Temple and Schur bounds for Ni₅ as a trigonal bipyramid without equatorial bonds

All 5 sites are Ni²⁺ (s = 1). H = Σ J Sᵢ·Sⱼ over 6 bonds (model values, cm⁻¹):
J = 12 on 3–4
J = 9 on 1–4
J = 6 on 2–4
J = −4 on 1–5, 2–5, 3–5
Bound E(S), the lowest energy of total spin S, and find the ground state's spin.

Bounds are rounded outwards (lower ones down, upper ones up), and the squared elements w and the terms of Schur's sum are rounded up. Errors and differences come from the printed numbers.

With S(…) summing spins, H is H₀ = 9 S(1,2,3)·S₄ − 4 S(1,2,3,4)·S₅ plus V = −3 S₂·S₄ + 3 S₃·S₄ + 4 S₄·S₅. If S(1,3), S(1,2,3) and S(1,2,3,4) have spins a, b and c, H₀ has Kambe's levels ε = −4.5 b(b+1) + 6.5 c(c+1) − 2 S(S+1) − 5. Piece by piece,
  3 S₄·S(3,5) ≥ −3×1×(2 + 1) = −9
  −3 S₂·S₄ ≥ −3×1×1 = −3
  S₄·S₅ ≥ −1×(1 + 1) = −2
Pairs in several pieces get their full J: 3 + 1 = 4 on 4–5. So V ≥ −9 − 3 − 2 = −14.

By Weyl, a sector's nth level is at least its nth ε − 14; ρ is this bound for n = 2. Its first Kambe state has ⟨H⟩ = η ≥ E, where each bond of V adds J × projection factors × the dot product of the groups it joins. V's squared elements w to other states follow from 6j symbols, and only nonzero ones are listed. Temple gives E ≥ η − Σw/(ρ − η) if η < ρ. The Schur complement gives E ≥ L if L < ρ and Σ w/(ε − 14 − L) ≤ η − L.

S = 3, 10 multiplets: (a, b, c) = (2, 3, 2) at ε = −44, (1, 2, 2) at −17, (2, 2, 2) at −17, (2, 3, 3) at −5, …
  η = −44 − 3×(1/3)×(−4) + 3×(1/3)×(−4) + 4×(−1/3)×2 = −140/3, between −46.6667 and −46.6666, and ρ = −31.
  To (1, 2, 2) at −17: w = 3²×7/15 = 4.2
  To (2, 2, 2) at −17: w = (−2×3 − 3)²×7/45 = 12.6
  To (2, 3, 3) at −5: w = 4²×80/63 < 20.318
  Temple: E ≥ −46.6667 − 37.118/15.6666 ≥ −49.04.
  Schur: L = −48.33 works, as 4.2/17.33 + 12.6/17.33 + 20.318/29.33 ≤ 0.2424 + 0.7271 + 0.6928 = 1.6623 ≤ 1.6633.

S = 2, 15 multiplets: (a, b, c) = (2, 3, 2) at ε = −32, (1, 2, 1) at −31, (2, 2, 1) at −31, (0, 1, 1) at −13, …
  η = −32 − 3×(1/3)×(−4) + 3×(1/3)×(−4) + 4×(−1/3)×(−1) = −92/3, between −30.667 and −30.666, and ρ = −45.
  To (1, 2, 2) at −5: w = 3²×7/15 = 4.2
  To (2, 2, 2) at −5: w = (−2×3 − 3)²×7/45 = 12.6
  To (2, 3, 3) at 7: w = 4²×8/9 < 14.23
  Temple fails, as η ≥ ρ.
  Schur: L = −45.01 works, as 4.2/26.01 + 12.6/26.01 + 14.23/38.01 ≤ 0.162 + 0.485 + 0.375 = 1.022 ≤ 14.343. Only L < ρ stops L from rising, although V doesn't couple the first state to the second.

S = 1, 15 multiplets: (a, b, c) = (2, 3, 2) at ε = −24, (1, 2, 1) at −23, (2, 2, 1) at −23, (0, 1, 0) at −18, …
  η = −24 − 3×(1/3)×(−4) + 3×(1/3)×(−4) + 4×(−1/3)×(−3) = −20, and ρ = −37.
  To (1, 2, 2) at 3: w = 3²×7/15 = 4.2
  To (2, 2, 2) at 3: w = (−2×3 − 3)²×7/45 = 12.6
  Temple fails, as η ≥ ρ.
  Schur: L = −37.01 works, as 4.2/26.01 + 12.6/26.01 ≤ 0.162 + 0.485 = 0.647 ≤ 17.01. Only L < ρ stops L from rising, although V doesn't couple the first state to the second.

S = 4, 4 multiplets: (a, b, c) = (2, 3, 3) at ε = −21, (1, 2, 3) at 6, (2, 2, 3) at 6, (2, 3, 4) at 31.
  η = −21 − 3×(1/3)×(−1) + 3×(1/3)×(−1) + 4×(1/12)×3 = −20, and ρ = −8.
  To (1, 2, 3) at 6: w = 3²×2/3 = 6
  To (2, 2, 3) at 6: w = (−2×3 − 3)²×2/9 = 18
  To (2, 3, 4) at 31: w = 4²×15/16 = 15
  Temple: E ≥ −20 − 39/12 ≥ −23.25.
  Schur: L = −22.09 works, as 6/14.09 + 18/14.09 + 15/39.09 ≤ 0.426 + 1.278 + 0.384 = 2.088 ≤ 2.09.

Diagonalization certifies −47.69950 ≤ E(3) ≤ −47.69949. Errors from that upper end, relative to η − E ≈ −46.6666 + 47.69949 = 1.03289, with Schur and Ritz keeping the lowest Kambe states exactly:
  Weyl: ≥ −58 (997%)
  Temple: ≥ −49.04 (130%)
  1 state: ≥ −48.33 (61%), ≤ −46.6666 (100%)
  3 states: ≥ −47.92 (21%), ≤ −47.19 (49%)
  7 states: ≥ −47.7032 (0.36%), ≤ −47.683 (1.6%)
  9 states: ≥ −47.69967 (0.017%), ≤ −47.6980 (0.14%)
Second-order perturbation theory, −46.6666 − 4.2/27 − 12.6/27 − 20.318/39 ≈ −47.81, is too low by 11% of η − E.

For other spins Weyl gives E(0) ≥ −33 from (1, 2, 1), E(5) ≥ −3 from (2, 3, 4). So S = 3 is lowest, by between −45.01 + 47.69949 = 2.68949 and −30.666 + 47.6995 = 17.0335 cm⁻¹.